Completing the square for a Hulthén potential with exponential terms

(a) A particle in three dimensions has H = −∇² + V with V = −10/(e^r − 1) − 10e^(−2r) (ħ²/2m = 1). E₀ is its lowest energy. Bound E₀ from below by factorizing H, and from above by a trial state.
(b) As in (a), with V = −10/(e^r − 1) − 16e^(−2r).

Bounds are rounded outwards (lower ones down, upper ones up). Gaps, and the percentages by which bounds miss, come from the rounded numbers as printed.

(a) The ground state has no node, so work among s states. On u = rψ, with u(0) = 0, H acts as −u″ + Vu. Put z = 1 − e^(−r) ∈ (0, 1), so that z′ = 1 − z and V = −10/z + 20z − 10z².

For real W(r), integrating ‖u′ + Wu‖² by parts gives H = A†A + U, with A = d/dr + W and U = V + W′ − W² (it is enough to treat u that vanish near r = 0). As A†A ≥ 0, E₀ ≥ inf U, and a number lies under U if the difference can be written with no negative term.

With W = a/z + b, U = −(a² + a)/z² + (−2ab + a − 10)/z − b² + 20z − 10z², and inf U is largest near a = −1.00 and b = 5.75. For W = 17/3 − 1/z,
  W′ = 1/z² − 1/z and W² = 1/z² − 34/(3z) + 289/9
  U = 1/(3z) − 289/9 + 20z − 10z²
  z(U + 136/5) = 1/3 − 221z/45 + 20z² − 10z³ = (z − 3/20)²(13 − 10z) + 4(z − 1/10)² + 1/1200 + z/72 ≥ 0
so E₀ ≥ −136/5 = −27.2.

With W = a/z + b + kz, U = −(a² + a)/z² + (−2ab + a − 10)/z − 2ak − b² + k + (−2bk − k + 20)z − (k² + 10)z², and inf U is largest near a = −1.00, b = 5.63 and k = 0.523. For W = −1/z + 45/8 + z/2,
  W′ = 1/z² − 1/z + 1/2 − z/2 and W² = 1/z² − 45/(4z) + 1961/64 + 45z/8 + z²/4
  U = 1/(4z) − 1929/64 + 111z/8 − 41z²/4
  z(U + 80/3) = 1/4 − 667z/192 + 111z²/8 − 41z³/4 = (z − 3/20)²(54/5 − 41z/4) + (7/1000 − z/300) ≥ 0
so E₀ ≥ −80/3 > −26.667.

Upper bound. The mean energy of any trial state is at least E₀. The state u = z e^(−ar) has ⟨zⁿ⁺¹⟩/⟨zⁿ⟩ = (n + 3)/(2a + n + 3), and kinetic energy a(a + 1). So ⟨H⟩ = a(a + 1) − 10(a + 1) + 60/(2a + 3) − 60/((a + 2)(2a + 3)), which has a minimum near a = 4.77, and a = 19/4 gives E₀ ≤ 437/16 − 115/2 + 24/5 − 32/45 = −18791/720 < −26.098.

So −26.667 ≤ E₀ ≤ −26.098, a gap of 2.2% of the binding energy. Numerically (uncertified) E₀ ≈ −26.1111. On the same scale the lower bounds −27.200 and −26.667 miss it by 4.2% and 2.1%, and the upper by 0.050%. In the numerical state, and for the last W, ⟨A†A⟩ makes up 1% of E₀ + 80/3 and ⟨U + 80/3⟩ the other 99%.

(b) Put z = 1 − e^(−r) ∈ (0, 1), so that z′ = 1 − z and V = −10/z − 6 + 32z − 16z².

With W = a/z, U = −(a² + a)/z² + (a − 10)/z − 6 + 32z − 16z², and inf U is largest near a = −0.476. For W = −1/(2z),
  W′ = 1/(2z²) − 1/(2z) and W² = 1/(4z²)
  U = 1/(4z²) − 21/(2z) − 6 + 32z − 16z²
  z²(U + 601/5) = 1/4 − 21z/2 + 571z²/5 + 32z³ − 16z⁴ = (441/4)(z − 1/21)² + z³(32 − 16z) + 79z²/20 ≥ 0
so E₀ ≥ −601/5 = −120.2.

With W = a/z + b, U = −(a² + a)/z² + (−2ab + a − 10)/z − b² − 6 + 32z − 16z², and inf U is largest near a = −1.00 and b = 5.88. For W = 6 − 1/z,
  W′ = 1/z² − 1/z and W² = 1/z² − 12/z + 36
  U = 1/z − 42 + 32z − 16z²
  z(U + 125/4) = 1 − 43z/4 + 32z² − 16z³ = (z − 1/5)²(1879/80 − 16z) + (169/80)(z − 11/65)² ≥ 0
so E₀ ≥ −125/4 = −31.25.

With W = a/z + b + kz, U = −(a² + a)/z² + (−2ab + a − 10)/z − 2ak − b² + k − 6 + (−2bk − k + 32)z − (k² + 16)z², and inf U is largest near a = −1.00, b = 5.71 and k = 0.812. For W = −1/z + 23/4 + 3z/4,
  W′ = 1/z² − 1/z + 3/4 − 3z/4 and W² = 1/z² − 23/(2z) + 505/16 + 69z/8 + 9z²/16
  U = 1/(2z) − 589/16 + 181z/8 − 265z²/16
  z(U + 367/12) = 1/2 − 299z/48 + 181z²/8 − 265z³/16 = (z − 1/6)²(815/48 − 265z/16) + (1/8)(z − 7/16)² + 245/55296 ≥ 0
so E₀ ≥ −367/12 > −30.5834.

Upper bound. The state u = z e^(−ar) has ⟨zⁿ⁺¹⟩/⟨zⁿ⟩ = (n + 3)/(2a + n + 3), and kinetic energy a(a + 1). So ⟨H⟩ = a(a + 1) − 10(a + 1) − 6 + 96/(2a + 3) − 96/((a + 2)(2a + 3)), which has a minimum near a = 4.92, and a = 5 gives E₀ ≤ 30 − 60 − 6 + 96/13 − 96/91 = −2700/91 < −29.6703.

A more flexible state does better. Take u = (1 + z)φ with φ = z e^(−11r/2), so that u′/φ = 1/z − 9/2 − 15z/2. Averaging over the normalized φ², ⟨zⁿ⁺¹⟩/⟨zⁿ⟩ = (n + 3)/(n + 14), so ⟨1/z²⟩ = 78, ⟨1/z⟩ = 13/2, ⟨z⟩ = 3/14, ⟨z²⟩ = 2/35 and ⟨z⁴⟩ = 3/476. Then
  norm = ⟨1 + 2z + z²⟩ = 1 + 3/7 + 2/35 = 52/35
  kinetic = ⟨1/z² − 9/z + 21/4 + 135z/2 + 225z²/4⟩ = 78 − 117/2 + 21/4 + 405/28 + 45/14 = 297/7
  potential = ⟨−10/z − 26 + 10z + 42z² − 16z⁴⟩ = −65 − 26 + 15/7 + 12/5 − 12/119 = −51502/595
and E₀ ≤ (297/7 − 51502/595)/(52/35) = −26257/884 < −29.7024.

So −30.5834 ≤ E₀ ≤ −29.7024, a gap of 3.0% of the binding energy. Numerically (uncertified) E₀ ≈ −29.70581. On the same scale the lower bounds −120.2000, −31.2500 and −30.5834 miss it by 305%, 5.2% and 3.0%, and the upper bounds −29.6703 and −29.7024 by 0.12% and 0.011%. In the numerical state, and for the last W, ⟨A†A⟩ makes up 1% of E₀ + 367/12 and ⟨U + 367/12⟩ the other 99%.